Stability against breakup of charges (+2, −1, +1, −2) of masses (10, 2, 1, 1) in a plane

Four point charges move in a continuous plane, with H = Σ pᵢ²/2mᵢ + Σᵢ<ⱼ qᵢqⱼ/rᵢⱼ and ħ = 1. Particles 1 to 4 have charges +2, −1, +1, −2 and masses 10, 2, 1, 1. E is the bottom of the spectrum, at zero total momentum. Labels such as 12 name groups of particles. Is there a bound state, and by how much?

All bounds are rounded outwards (lower ones down, upper ones up), with T and the required −V rounded up. Percentages come from the printed numbers and, except the first trial function's, are rounded down.

By the HVZ theorem the continuum starts at the lowest breakup into two fragments. A trial energy proves binding only against lower bounds on those. A fragment with no attraction counts as 0, and a pair with attraction −g/r and ν = 1/mᵢ + 1/mⱼ has −2g²/ν. Triples are bounded below by a verified local energy (Barta) or by their pairs. Upper bounds come from Gaussians or from their own breakups. Rounded outwards:
12: g = 2, ν = 0.6, energy [−13.334, −13.333]
14: g = 4, ν = 1.1, energy [−29.091, −29.090]
23: g = 1, ν = 1.5, energy [−1.334, −1.333]
34: g = 2, ν = 2, energy −4
123: [−13.358, −13.333], not shown to be below its pair 12
124: [−29.722, −29.585], at least 1.6% below its pair 14
134: [−29.173, −29.090], not shown to be below its pair 14
234: [−4.007, −4.000], not shown to be below its pair 34

The breakups are:
fragments | their charges | energy
14 + 23 | 0, 0 | [−30.425, −30.423]
124 + 3 | −1, +1 | [−29.722, −29.585]
134 + 2 | +1, −1 | [−29.173, −29.090]
12 + 34 | +1, −1 | [−17.334, −17.333]
123 + 4 | +2, −2 | [−13.358, −13.333]
234 + 1 | −2, +2 | [−4.007, −4.000]
13 + 24 | +3, −3 | 0
The lowest is 14 + 23.

A first trial function is exp(−Σ aᵢⱼrᵢⱼ²), with a₁₂ = 0.12, a₁₄ = 21, a₂₃ = 0.68, a₃₄ = 0.015 and the rest zero. Its kinetic energy is Σaν ≈ (0.12 × 0.6 + 21 × 1.1 + 0.68 × 1.5 + 0.015 × 2) ≈ 24.2. Each ⟨1/r⟩ is √(2π/Ω), where Ω is the pair's resistance in a network of conductances aᵢⱼ: Ω₁₂ = 7.426, Ω₁₃ = 8.548, Ω₁₄ = 0.04759, Ω₂₃ = 1.442, Ω₂₄ = 7.463, Ω₃₄ = 8.583. The potential energy is −2 × 0.9198 + 2 × 0.8573 − 4 × 11.49 − 2.087 + 2 × 0.9176 − 2 × 0.8556 ≈ −48.0. The total, about −23.8, is 22% short of −30.425.

Sums of such Gaussians, with every aᵢⱼ locally optimized as a random search adds terms, under a growing cap on their widths, give in ball arithmetic the upper bounds U. Margins are relative, and rounded down.
Gaussians | U | margin below −30.425 | seconds
1 | −23.8 | −21.8% | 0.04
3 | −29.7 | −2.39% | 0.1
8 | −30.3 | −0.411% | 0.4
20 | −30.723 | 0.979% | 0.9
60 | −31.148 | 2.37% | 1.9
200 | −31.171 | 2.45% | 7.3

U first passes −30.425 with 20 Gaussians. The system is bound, by at least 0.746. A separate splitting of H into triples gives E ≥ −32.48, so the binding energy is at most 2.06.

In the last trial state (⟨1/r⟩ is rounded so as to raise the energy, and ⟨r⟩ is uncertified):
pairs | qᵢqⱼ | ⟨1/r⟩ | ⟨r⟩ | ⟨r⟩ of the pair alone
12 | −2 | 6.5255 | 0.390 | 0.150
13 | +2 | 2.3488 | 0.709 | –
14 | −4 | 13.597 | 0.152 | 0.138
23 | −1 | 2.7699 | 0.681 | 0.750
24 | +2 | 4.1373 | 0.440 | –
34 | −2 | 2.5513 | 0.716 | 0.500
Its potential energy is thus V ≤ −62.339, and its kinetic energy is found to be T ≤ 30.274/m₁ + 6.6293/m₂ + 1.1926/m₃ + 23.638/m₄. For other masses the same state, best dilated, gives E ≤ −V²/(4T). That proves binding if it's below each breakup whose fragments don't have opposite charges, since a 1/r tail binds any that do. For example:
change | T | E ≤ | those breakups ≥ | verdict
m₁ × 0.8 | 31.930 | −30.42 | −29.78 (14 + 23) | bound
m₁ × 1.25 | 30.568 | −31.78 | −30.97 (14 + 23) | bound
m₂ × 0.8 | 32.002 | −30.35 | −30.33 (14 + 23) | bound
m₂ × 1.25 | 30.510 | −31.84 | −30.52 (14 + 23) | bound
m₃ × 0.8 | 31.471 | −30.87 | −30.24 (14 + 23) | bound
m₃ × 1.25 | 30.935 | −31.40 | −30.63 (14 + 23) | bound
m₄ × 0.8 | 37.083 | −26.19 | −25.04 (14 + 23) | bound
m₄ × 1.25 | 26.446 | −36.73 | −36.89 (14 + 23) | undecided
At the original masses it's enough that −V ≥ 61.594 > √(4 × 31.173 × 30.425). The repulsions add up to at most 12.98 and can only raise thresholds, so they could all be 5.7% stronger.